Weighted cluster bounds for the spinless t–V model on a chain with four-rings and five sites per cell at n = 1/5

Spinless fermions move on an infinite one-dimensional lattice with sites A, B, C, D and E in each cell. Each cell's bonds, with the far end's cell offset in brackets, are of four types:
  α: A–B, A–E
  β: B–C, C–E
  γ: C–D
  δ: A–B(1), E–A(1)
Coordination numbers are 4 for A, 3 for B, C and E, and 1 for D.

  H = Σ_bonds [−t T_ij + V n_i n_j],

with T_ij = c†_i c_j + h.c. and n_i = c†_i c_i. Here t = 1 and V = 1. There are n = 1/5 fermions per site, or 1 per cell, and e is the ground-state energy per site. How well do clusters of 2 to 14 sites bound e from below?

Bounds are rounded outwards (lower ones down, upper ones up), and levels are rounded down unless marked “about”; a tiny safety margin can shift even round values. Unless stated otherwise, gaps and percentages come from the printed numbers.

Single bonds. Sharing each site's terms equally among its bonds writes H − μ Σ n_i, with μ = −3.4, as a sum of two-site operators h.
  α, 2 per cell (1 = A, 2 = B): h = −T_12 + n_1 n_2 + 0.85 n_1 + (17/15) n_2. With N = 0 to 2 fermions the lowest levels are 0, −0.0184 and 179/60.
  β, 2 per cell (1 = B, 2 = C): h = −T_12 + n_1 n_2 + (17/15)(n_1 + n_2). The levels are 0, 2/15 and 49/15.
  γ, 1 per cell (1 = C, 2 = D): h = −T_12 + n_1 n_2 + (17/15) n_1 + 3.4 n_2. The levels are 0, 34/15 − (1/15)√514 ≥ 0.7552 and 83/15.
  δ, 2 per cell (1 = A, 2 = B): the same h as α.
A cell has ⟨Σ n_i⟩ = 1, so e ≥ [2 × (−0.0184) + 2 × (0) + 0 + 2 × (−0.0184) − 3.4]/5 ≥ −0.6948.

Upper bounds come from trial states. Uncorrelated sites, filled at random, have energy 0.056. A Hartree–Fock state with about equal densities on equivalent sites gives e ≤ −0.45769. Matrix-product states of bond dimension 16 and 40 give e ≤ −0.45991 and −0.45994. A gap is the distance from a lower bound to −0.45994, relative to the energy 0.056 + 0.45994 = 0.51594 gained over the uncorrelated sites.

Anderson's clusters. Averaging a ground state over the lattice's symmetries keeps its energy and gives equivalent terms equal means. The equivalent sites are B ~ E. So if a cluster operator h has the same total coefficient, for each type of term, as one cell of H − μ Σ n_i, then 5e − μ = ⟨h⟩, which is at least the lowest level λ of h over all sectors of particle number. Each bound has its own best μ, and a cluster's means refer to a mixture of the lowest states of h with the right density. Several clusters (I, II, …) may share h, and then their λ add. In equal sharing, each of them counts once for every symmetric copy that it has per cell. The table gives the lower bound on e when each total is shared equally, and when the shares are optimized. Sites are named by position, so B1 is site B of cell 1.
row | sites | shape | bonds | largest sector | equal weights | optimized | gap | seconds
(a) | A0 B0 C0; B0 C0 D0; A0 E0 B1 | path; path; path | 1α 1β; 1β 1γ; 1α 1δ | 3 | −0.73006 | −0.63929 | 35% | 0.1
(b) | B0 C0 D0; A0 E0 A1 | path; path | 1β 1γ; 1α 1δ | 3 | −0.68844 | −0.63926 | 35% | <0.1
(c) | A0 B0 C0 D0; A0 E0 A1 B1 | path; 4-ring | 1α 1β 1γ; 2α 2δ | 6 | −0.63050 | −0.62121 | 31% | <0.1
(d) | A0 C0 E0 A1; B0 C0 D0 E0 | star; star | 1α 1β 1δ; 2β 1γ | 6 | −0.73013 | −0.63080 | 33% | <0.1
(e) | A0 C0 D0 E0 B1 | path | 1α 1β 1γ 1δ | 10 | −0.65642 | −0.63929 | 35% | <0.1
(f) | A0 C0 D0 E0 A1 | tree | 1α 1β 1γ 1δ | 10 | −0.62787 | −0.62787 | 33% | <0.1
(g) | A0 B0 C0 D0 E0 B1 | 4-ring, two dangling sites | 2α 2β 1γ 1δ | 20 | −0.57586 | −0.56621 | 21% | <0.1
(h) | A0 B0 C0 D0 E0 A1 | 4-ring, two dangling sites | 2α 2β 1γ 1δ | 20 | −0.57866 | −0.54963 | 17% | <0.1
(i) | A0 B0 C0 D0 E0 A1 B1 | two 4-rings, one dangling site | 3α 2β 1γ 2δ | 35 | −0.51188 | −0.49574 | 6.9% | 0.1
(j) | A0 A1 B1 C1 D1 E1 A2 | 4-ring, three dangling sites | 2α 2β 1γ 2δ | 35 | −0.53106 | −0.53060 | 14% | <0.1
(k) | A0 B0 C0 D0 E0 A1 B1 C1 | two 4-rings, two dangling sites | 3α 3β 1γ 2δ | 70 | −0.52878 | −0.49334 | 6.5% | 0.2
(l) | A0 E0 A1 B1 C1 D1 E1 B2 | two 4-rings, two dangling sites | 3α 2β 1γ 3δ | 70 | −0.50836 | −0.48288 | 4.4% | 0.2
(m) | A0 B0 C0 D0 E0 A1 B1 C1 E1 | three 4-rings, one dangling site | 4α 4β 1γ 2δ | 126 | −0.51417 | −0.48484 | 4.8% | 0.3
(n) | A0 E0 A1 B1 C1 D1 E1 A2 B2 | three 4-rings, one dangling site | 4α 2β 1γ 4δ | 126 | −0.49053 | −0.47166 | 2.3% | 0.2
(o) | A0 B0 C0 D0 E0 A1 B1 C1 D1 E1 | three 4-rings, two dangling sites | 4α 4β 2γ 2δ | 252 | −0.50109 | −0.48384 | 4.6% | 0.3
(p) | A0 C0 E0 A1 B1 C1 D1 E1 A2 B2 | three 4-rings, two dangling sites | 4α 3β 1γ 4δ | 252 | −0.50626 | −0.47130 | 2.2% | 0.5
(q) | A0 B0 C0 D0 E0 A1 B1 C1 D1 E1 A2 B2 | four 4-rings, two dangling sites | 5α 4β 2γ 4δ | 924 | −0.48862 | −0.47095 | 2.1% | 1
(r) | E0 A1 B1 C1 D1 E1 A2 B2 C2 D2 E2 B3 | three 4-rings, four dangling sites | 4α 4β 2γ 4δ | 924 | −0.49208 | −0.47388 | 2.7% | 0.8
(s) | A0 B0 C0 D0 E0 A1 B1 C1 D1 E1 A2 B2 C2 E2 | five 4-rings, two dangling sites | 6α 6β 2γ 4δ | 3432 | −0.48890 | −0.47004 | 2.0% | 15
(t) | A0 E0 A1 B1 C1 D1 E1 A2 B2 C2 D2 E2 A3 B3 | five 4-rings, two dangling sites | 6α 4β 2γ 6δ | 3432 | −0.48245 | −0.46584 | 1.1% | 5
With equal weights (d), (e), (k), (m), (o), (p), (r) and (s) each lose to some smaller cluster. Optimized, (n) with 9 sites beats every equal-weight row.

Number the sites as listed, from 1. Row (a) has bonds α 12, β 23 in I, β 12, γ 23 in II and α 12, δ 13 in III. Its optimized weights, at μ = −3.2, round to
  h on I = −1.06 T_12 − 0.89 T_23 + n_1 n_2 + n_2 n_3 + 0.85 n_1 + 1.94 n_2 + 1.28 n_3.
  h on II = −1.11 T_12 − T_23 + n_1 n_2 + n_2 n_3 + 0.77 n_1 + 1.92 n_2 + 3.2 n_3.
  h on III = −0.94 T_12 − 2 T_13 + n_1 n_2 + 2 n_1 n_3 + 2.35 n_1 + 1.18 n_2 + 2.51 n_3.
With 0, 1, 2, … fermions the lowest levels are about 0.000, −0.0002, 1.40, 6.07 on I; 0.000, 0.002, 2.65, 7.89 on II; 0.000, 0.003, 1.96, 9.04 on III. The proved minima give e ≥ [−0.00024 − 0.00001 − 0.00001 − 3.2]/5 ≥ −0.64006. A separate certificate, not shown, has less rounded coefficients, and its own minima over all particle numbers give −0.63929.

Row (g) has bonds α 12 15, β 23 35, γ 34, δ 16. Its optimized weights, at μ = −1.19, round to
  h = −2(T_12 + T_15)/2 − 2(T_23 + T_35)/2 − T_34 − 2 T_16 + 2(n_1 n_2 + n_1 n_5)/2 + 2(n_2 n_3 + n_3 n_5)/2 + n_3 n_4 + 2 n_1 n_6 + 1.19 n_1 + 0.95(n_2 + n_5)/2 + 1.43 n_6 + 1.19 n_3 + 1.19 n_4.
The levels are about 0.00, −1.641, −1.642, −0.35, 1.09, 6.05, 12.95. The proved minimum gives e ≥ [−1.64172 − 1.19]/5 ≥ −0.56635. A separate certificate with less rounded coefficients gives −0.56621.

Row (h) has bonds α 12 15, β 23 35, γ 34, δ 56. Its optimized weights, at μ = −1.1, round to
  h = −0.82 T_12 − 1.18 T_15 − 0.78 T_23 − 1.22 T_35 − T_34 − 2 T_56 + 0.64 n_1 n_2 + 1.36 n_1 n_5 + 0.76 n_2 n_3 + 1.24 n_3 n_5 + n_3 n_4 + 2 n_5 n_6 + 0.15 n_1 + 0.95 n_6 + 0.17 n_2 + 2.03 n_5 + 1.1 n_3 + 1.1 n_4.
The levels are about 0.00, −1.648, −1.649, −1.10, 0.75, 4.43, 12.50. The proved minimum gives e ≥ [−1.64912 − 1.1]/5 ≥ −0.54983. A separate certificate with less rounded coefficients gives −0.54963.

Row (n) has bonds α 12 34 37 89, β 45 57, γ 56, δ 14 23 39 78. In its certificate, at μ = −1.23, h is the sum over rows of the coefficient times the average of the operators.
operators | equal share | mean at equal shares (uncertified) | optimized coefficient, rounded
T_ij on α bonds, total −2:
  T_12, T_89 | 1/2 | 0.47 | −0.46
  T_34, T_37 | 1/2 | 0.35 | −1.54
T_ij on δ bonds, total −2:
  T_14, T_78 | 1/2 | 0.53 | −0.96
  T_23, T_39 | 1/2 | 0.15 | −1.04
n_i n_j on α bonds, total 2:
  n_1 n_2, n_8 n_9 | 1/2 | 0.0008 | −0.33
  n_3 n_4, n_3 n_7 | 1/2 | 0.01 | 2.33
n_i n_j on δ bonds, total 2:
  n_1 n_4, n_7 n_8 | 1/2 | 0.02 | 0.88
  n_2 n_3, n_3 n_9 | 1/2 | 0.01 | 1.12
n_i on A, total 1.23:
  n_1, n_8 | 2/3 | 0.35 | 0.53
  n_3 | 1/3 | 0.15 | 0.7
n_i on B and E, total 2.46:
  n_2, n_9 | 1/2 | 0.16 | 0.5
  n_4, n_7 | 1/2 | 0.29 | 1.96
The terms that leave no choice add −2(T_45 + T_57)/2 − T_56 + 2(n_4 n_5 + n_5 n_7)/2 + n_5 n_6 + 1.23 n_5 + 1.23 n_6.
The levels are about 0.00, −1.127, −1.130, −1.131, −0.80, −0.42, 1.01, 3.18, 7.29, 13.15. The proved minimum gives e ≥ [−1.13095 − 1.23]/5 = −0.47219. A separate certificate with less rounded coefficients gives −0.47166. Equal weights let ⟨T_14⟩ exceed ⟨T_23⟩ by 0.38, and the optimum brings both to about 0.30.

Reweighting (n) gains 0.01887, or 62% of its gap at equal weights. By the unrounded bounds of separate runs, reweighting only n_i gives 45% of that gain, only T_ij gives 39% and only n_i n_j gives 21%. Reweighting all but n_i gives 80%, all but T_ij gives 79% and all but n_i n_j gives 86%.

The gap 0.01172 of (n) splits among the terms of H by the difference of their uncertified means:
term | coefficient per site | mean in the bound | in the best trial state | part of the gap
T_ij on α bonds | −0.4 | 0.3551 | 0.3479 | 0.0029
T_ij on β bonds | −0.4 | 0.4240 | 0.4547 | −0.0123
T_ij on γ bonds | −0.2 | 0.2849 | 0.3251 | −0.0080
T_ij on δ bonds | −0.4 | 0.2953 | 0.2218 | 0.0294
n_i n_j on α bonds | 0.4 | 0.0111 | 0.0074 | −0.0015
n_i n_j on β bonds | 0.4 | 0.0072 | 0.0080 | 0.0003
n_i n_j on γ bonds | 0.2 | 0.0007 | 0.0005 | −0.00004
n_i n_j on δ bonds | 0.4 | 0.0191 | 0.0214 | 0.0009

Result: −0.46584 ≤ e ≤ −0.45994, a gap of 1.1%. The lower bound comes from row (t), by a separate certificate that is not shown.